A Lovász matrix for seven Pauli strings on five qubits

Each site has a spin ½ with Pauli matrices X, Y, Z, and a string is a product of these. Enclose the lowest eigenvalue E₀ of
  (a) H = 2Z₃ − X₅ − 2X₁Z₃ − 2X₃Z₅ − Z₁Z₂Z₄ + 2Z₁X₃X₄ − Z₂X₄X₅
  (b) H = −2Z₃ + 2X₅ + X₁Z₃ + 3X₃Z₅ + Z₁Z₂Z₄ + Z₁X₃X₄ − 2Z₂X₄X₅

Bounds are rounded outwards (lower ones down, upper ones up). Percentages come from the rounded numbers as printed.

(a) These terms anticommute:
  Z₃ with X₃Z₅, Z₁X₃X₄
  X₅ with X₃Z₅
  X₁Z₃ with X₃Z₅, Z₁Z₂Z₄
  X₃Z₅ with Z₂X₄X₅
  Z₁Z₂Z₄ with Z₁X₃X₄, Z₂X₄X₅
On any set of mutually anticommuting strings P, Σ⟨P⟩² ≤ 1, because the operator Σ⟨P⟩P has the mean Σ⟨P⟩² and squares to that same number. These inequalities can be added with weights. The weighted sets
  7 × {Z₃, Z₁X₃X₄}
  1 × {X₁Z₃, Z₁Z₂Z₄}
  3 × {Z₁Z₂Z₄, Z₂X₄X₅}
  5 × {X₁Z₃, X₃Z₅}
  3 × {X₅, X₃Z₅}
add up to 7⟨Z₃⟩² + 3⟨X₅⟩² + 6⟨X₁Z₃⟩² + 8⟨X₃Z₅⟩² + 4⟨Z₁Z₂Z₄⟩² + 7⟨Z₁X₃X₄⟩² + 3⟨Z₂X₄X₅⟩² ≤ 19. By Cauchy–Schwarz, with each squared coupling divided by its coefficient in that sum,
  ⟨H⟩² ≤ 19·(4/7 + 1/3 + 4/6 + 4/8 + 1/4 + 4/7 + 1/3) = 5149/84,
so E₀ ≥ −7.8293.

The strings X₃Z₅, Z₃, Z₁X₃X₄, Z₁Z₂Z₄, X₁Z₃ form an odd cycle in which only neighbours anticommute, so such sets need not be optimal. Write H = Σ hₖPₖ, in the order of H's terms. For a real symmetric N ⪰ 0, the operator Σ NₖₗPₖPₗ is a sum of squares, and the entries of anticommuting pairs drop out of it. With Nₖₗ = −3hₖhₗ for commuting pairs, take N =
  [20, 6, 12, 4, 6, 16, 6]
  [6, 17, −6, 5, −3, 6, −3]
  [12, −6, 28, 3, 5, 12, −6]
  [4, 5, 3, 11, −6, 12, 2]
  [6, −3, 5, −6, 8, −1, 2]
  [16, 6, 12, 12, −1, 21, 6]
  [6, −3, −6, 2, 2, 6, 17]
It is positive semidefinite, since
  xᵀNx = (1/8)(6x₁ − 3x₂ + 5x₃ − 6x₄ + 8x₅ − x₆ + 2x₇)² + (1/104)(34x₁ + 11x₂ + 27x₃ + 26x₄ + 45x₆ + 14x₇)² + (1/3796)(106x₁ + 45x₂ + 49x₃ + 73x₆ + 10x₇)² + (1/1898)(52x₁ + 124x₂ − 71x₃ − 13x₇)² + (1/58)(−6x₂ − 23x₃ + 29x₇)² + (1/775489)(2057x₂ − 1999x₃)² + (624/2057)x₃².
All cross terms cancel in 3H² + Σ NₖₗPₖPₗ = 3·19 + 122. So H² ≤ 179/3 and E₀ ≥ −7.7245.

For an upper bound, start from the uniform mixture with X₁Z₃ = Z₂X₄ = X₅ = 1, Z₁X₃X₄ = −1. With c = cos θ and s = sin θ, U = exp(iθG/2) has U†PU = cP + i·sPG if P anticommutes with G. Apply U in turn for
  G = Z₁Y₃X₄, c₁ = 21/29, s₁ = 20/29
  G = X₃Y₅, c₂ = 12/13, s₂ = 5/13
  G = Z₁Y₄X₅, c₃ = 40/41, s₃ = 9/41
Only products of the fixed strings have nonzero means in the starting state, so ⟨Z₃⟩ = −s₁c₂ = −240/377, ⟨X₅⟩ = c₂ = 12/13, ⟨X₁Z₃⟩ = ⟨Z₂X₄X₅⟩ = c₂c₃ = 480/533, ⟨X₃Z₅⟩ = s₂c₃ = 200/533, ⟨Z₁Z₂Z₄⟩ = c₂s₃ = 108/533, ⟨Z₁X₃X₄⟩ = −c₁c₃ = −840/1189. This gives ⟨H⟩ = 2·(−240/377) − 12/13 − 2·(480/533) − 2·(200/533) − 108/533 + 2·(−840/1189) − 480/533 ≤ −7.2640.

Hence −7.7245 ≤ E₀ ≤ −7.2640, a gap of 6.3% of the trial energy's depth below the spectrum's mean (at 0). Numerically (uncertified) E₀ ≈ −7.3466, so the lower bound has 82% of the slack.

(b) The weighted sets
  3 × {Z₃, Z₁X₃X₄}
  3 × {Z₁Z₂Z₄, Z₂X₄X₅}
  1 × {Z₃, X₃Z₅}
  2 × {X₁Z₃, X₃Z₅}
  4 × {X₅, X₃Z₅}
  1 × {X₃Z₅, Z₂X₄X₅}
add up to 4⟨Z₃⟩² + 4⟨X₅⟩² + 2⟨X₁Z₃⟩² + 8⟨X₃Z₅⟩² + 3⟨Z₁Z₂Z₄⟩² + 3⟨Z₁X₃X₄⟩² + 4⟨Z₂X₄X₅⟩² ≤ 14. By Cauchy–Schwarz,
  ⟨H⟩² ≤ 14·(4/4 + 4/4 + 1/2 + 9/8 + 1/3 + 1/3 + 4/4) = 889/12,
so E₀ ≥ −8.6072.

With Nₖₗ = −3hₖhₗ for commuting pairs, take N =
  [29, 12, 6, 3, 6, −12, −12]
  [12, 31, −6, 9, −6, −6, 12]
  [6, −6, 19, −1, 3, −3, 6]
  [3, 9, −1, 13, −9, −9, 2]
  [6, −6, 3, −9, 9, 3, −7]
  [−12, −6, −3, −9, 3, 11, 6]
  [−12, 12, 6, 2, −7, 6, 31]
It is positive semidefinite, since
  xᵀNx = (1/9)(6x₁ − 6x₂ + 3x₃ − 9x₄ + 9x₅ + 3x₆ − 7x₇)² + (1/4)(9x₁ + 3x₂ + 2x₃ + 4x₄ − 6x₆ − 5x₇)² + (1/36)(−3x₁ + 3x₂ − 6x₃ + 6x₆ + 5x₇)² + (1/162)(27x₁ + 57x₂ − 6x₃ + 26x₇)² + (1/3240)(120x₂ − 78x₃ + 41x₇)² + (1/50040)(834x₃ + 817x₇)² + (242/417)x₇².
All cross terms cancel in 3H² + Σ NₖₗPₖPₗ = 3·24 + 143. So H² ≤ 215/3 and E₀ ≥ −8.4657.

For an upper bound, start from the uniform mixture with X₁Z₃ = Z₂X₄ = Z₁X₃X₄ = X₅ = −1. Apply U in turn for
  G = Z₁Y₃X₄, c₁ = 3/5, s₁ = −4/5
  G = X₃Y₅, c₂ = 12/13, s₂ = 5/13
  G = Z₁Y₄X₅, c₃ = 40/41, s₃ = −9/41
Then ⟨Z₃⟩ = −s₁c₂ = 48/65, ⟨X₅⟩ = −c₂ = −12/13, ⟨X₁Z₃⟩ = −c₂c₃ = −480/533, ⟨X₃Z₅⟩ = −s₂c₃ = −200/533, ⟨Z₁Z₂Z₄⟩ = c₂s₃ = −108/533, ⟨Z₁X₃X₄⟩ = −c₁c₃ = −24/41, ⟨Z₂X₄X₅⟩ = c₂c₃ = 480/533. This gives ⟨H⟩ = −2·(48/65) + 2·(−12/13) − 480/533 + 3·(−200/533) − 108/533 − 24/41 − 2·(480/533) = −516/65 ≤ −7.9384.

Hence −8.4657 ≤ E₀ ≤ −7.9384, a gap of 6.6% of the trial energy's depth below the spectrum's mean (at 0). Numerically E₀ ≈ −8.0574, so the lower bound has 77% of the slack.